Pairing of 49 active spin-½ fermions in an evenly spaced ladder of 10-fold levels: quasi-spin bounds

The model keeps six levels at ε = 0, 1, 2, 3, 4, 5 (in model units), with room for 5, 5, 5, 5, 5, 5 time-reversed pairs. Of the 49 spin-½ fermions, one in level 1 stays unpaired (seniority 1), and its fixed energy 0 is left out. With p_j pairs in level j, and S₊ = Σ S_j₊ creating a pair in any state,
H = 2 p₂ + 4 p₃ + 6 p₄ + 8 p₅ + 10 p₆ − G S₊S₋, G = 0.8.
Bound the lowest energy E in this sector.

Bounds are rounded outwards (lower ones down, upper ones up), and the terms that go into them to the safe side. Gaps come from the printed numbers, unless stated otherwise.

Blocking leaves Ω = 4, 5, 5, 5, 5, 5 places for 24 pairs. The levels are quasi-spins 2, 5/2, 5/2, 5/2, 5/2, 5/2, with S_j₊S_j₋ = p_j(Ω_j − p_j + 1). The Fermi sea p = (4, 5, 5, 5, 5, 0) gives E ≤ 100 − 0.8·(4·1 + 5·1 + 5·1 + 5·1 + 5·1) = 80.8. The total quasi-spin is ≤ 29/2, so its Casimir gives S₊S₋ ≤ 24·6 = 144 and E ≥ 100 − 0.8·144 = −15.2. The state φ that attains 144 fills each level to 24/29, and has energy (24/29)·150 − 115.2 ≤ 9.0.

Cauchy–Schwarz. Here the hole ordering S₊S₋ = S₋S₊ + 19 does better. With weights w = 0.12, 0.16, 0.17, 0.17, 0.19, 0.19 of sum 1, S₋S₊ ≤ Σ S_j₋S_j₊/w_j, so H ≥ Σ f_j(p_j) − 15.2 with convex f_j:
f₁ = −(0.8/0.12)(p + 1)(4 − p), increments −13.3, 0, 13.3, 26.7
f₂ = 2 p − (0.8/0.16)(p + 1)(5 − p), increments −13.0, −3.0, 7.0, 17.0, 27.0
f₃ = 4 p − (0.8/0.17)(p + 1)(5 − p), increments −10.1, −0.7, 8.7, 18.1, 27.5
f₄ = 6 p − (0.8/0.17)(p + 1)(5 − p), increments −8.1, 1.3, 10.7, 20.1, 29.5
f₅ = 8 p − (0.8/0.19)(p + 1)(5 − p), increments −4.6, 3.8, 12.2, 20.6, 29.1
f₆ = 10 p − (0.8/0.19)(p + 1)(5 − p), increments −2.6, 5.8, 14.2, 22.6, 31.1
The 24 smallest increments end at 26.7 (next: 27.0) and give p = (4, 4, 4, 4, 4, 4), so E ≥ 0 − 17 − 7.53 + 0.47 + 10.94 + 18.94 − 15.2 ≥ −9.4.

Pair vibrations (RPA). Close the lowest five levels, with 24 pairs and energy 100. Let b = S_j₋/√Ω_j above and S_j₊/√Ω_j below. Then b†b is at most the number of excitations and [b, b†] ≤ 1, so Bogoliubov's sum of squares for true bosons, if stable, still bounds H from below. Give the bosons the coupling 0.072, and bound the other 0.728 of G by the Casimir. The modes solve
4/z + 5/(z − 2) + 5/(z − 4) + 5/(z − 6) + 5/(z − 8) + 5/(10 − z) = 1/0.072.
At z = 8.96 the left side is at most 0.447 + 0.719 + 1.009 + 1.690 + 5.209 + 4.808 < 1/0.072, so this chemical potential is stable, and the roots below that are ≤ 0.22, 2.3, 4.35, 6.43 and 8.96. Their shifts from the closed levels give the zero-point energy, so E ≥ 100 − (0.22 − 0) − (2.3 − 2) − (4.35 − 4) − (6.43 − 6) − (8.96 − 8) − 0.728·144 ≥ −7.1.

Two-level pieces. Write H as a sum of five pieces, each with one step of the spectrum and a share of G, so that E is at least the sum of their minima. With q pairs above level k, a piece is tridiagonal in q, for two quasi-spins that Perron–Frobenius makes maximal.
k | piece | quasi-spins | q | lowest ≥
1 | 2 q − 0.088 S₊S₋ | 2, 25/2 | 20 to 24 | 28.16
2 | 2 q − 0.152 S₊S₋ | 9/2, 10 | 15 to 20 | 10.48
3 | 2 q − 0.184 S₊S₋ | 7, 15/2 | 10 to 15 | −2.45
4 | 2 q − 0.2 S₊S₋ | 19/2, 5 | 5 to 10 | −12.96
5 | 2 q − 0.176 S₊S₋ | 12, 5/2 | 0 to 5 | −17.64
Piece 1 has diagonal (29.088, 32.232, 35.728, 39.576, 43.776) and off-diagonal −0.088·(√420, √528, √414, √192). Shifted by −28.16, its pivots are 0.928, 0.567, 0.359, 2.48, 15 > 0.
Piece 2 has diagonal (14.952, 17.408, 20.472, 24.144, 28.424, 33.312) and off-diagonal −0.152·(√720, √1088, √1134, √912, √500). Shifted by −10.48, its pivots are 4.47, 3.21, 2.16, 1.52, 4.05, 20 > 0.
Piece 3 has diagonal (6.384, 7.096, 8.544, 10.728, 13.648, 17.304) and off-diagonal −0.184·(√770, √1248, √1404, √1232, √750). Shifted by 2.45, its pivots are 8.83, 6.60, 4.59, 2.82, 1.29, 0.0026 > 0.
Summing all five, E ≥ 5.59.

Barta. No off-diagonal element of H is positive, so E is at least the least local energy Hψ/ψ of any ψ > 0. With the amplitude Π x_j^p_j on each placement of the 24 pairs, Hψ/ψ = Σ 2ε_j p_j − G[24 + (Σ p_j/x_j)(Σ (Ω_j − p_j) x_j)]. For x = 1, 0.9305, 0.8612, 0.7919, 0.7226, 0.6533, the five lowest of the 251 fillings p and the highest are
(4, 5, 5, 5, 5, 0): 100 − 0.8·(24 + 28.4127·3.2665) ≥ 6.551
(4, 5, 5, 5, 0, 5): 110 − 0.8·(24 + 29.1467·3.613) ≥ 6.554
(4, 5, 5, 0, 5, 5): 120 − 0.8·(24 + 29.7523·3.9595) ≥ 6.556
(0, 4, 5, 5, 5, 5): 148 − 0.8·(24 + 30.9915·4.9305) ≥ 6.557
(4, 5, 0, 5, 5, 5): 130 − 0.8·(24 + 30.2603·4.306) ≥ 6.559
(2, 5, 5, 5, 5, 2): 120 − 0.8·(24 + 29.4741·3.9599) ≥ 7.428
So E ≥ 6.551.

The projected BCS state (S₁₊ + 0.93 S₂₊ + 0.86 S₃₊ + 0.79 S₄₊ + 0.72 S₅₊ + 0.65 S₆₊)²⁴|blocked⟩/24! has a squared norm of about 5.93, the t²⁴ coefficient of (1 + t)⁴ (1 + 0.8649 t)⁵ (1 + 0.7396 t)⁵ (1 + 0.6241 t)⁵ (1 + 0.5184 t)⁵ (1 + 0.4225 t)⁵. It has ⟨p⟩ ≈ 3.54, 4.34, 4.24, 4.12, 3.97, 3.79 and, from unrounded values, Σ 2ε_j⟨p_j⟩ ≤ 120.0371 and ⟨S₊S₋⟩ ≥ 141.4316, so E ≤ 120.0371 − 0.8·141.4316 ≤ 6.892. Barta's least and greatest local energies Hψ/ψ for a converged ψ > 0 (251 components, 20 ms) give 6.890 ≤ E ≤ 6.891, with ⟨p⟩ ≈ 3.54, 4.34, 4.24, 4.12, 3.97, 3.80. That upper bound is a gain of 73.909 on the sea, of which this projected state misses 0.0014%.

The column G = 0.8 gives the gap from each lower bound above to 6.891, as a share of that gain. The other two use their own gains, and retuned, unrounded bounds.
method | G = 0.2 | G = 0.8 | G = 3.2 | time
Casimir | 221% | 30% | 6.6% | <1 ms
Cauchy–Schwarz | 31% | 22% | 18% | 60 ms
bosons | 68% | 19% | 4.3% | 0.1 s
two-level pieces | 36% | 1.8% | 0.095% | 90 ms
Barta | 15% | 0.46% | 0.024% | 40 ms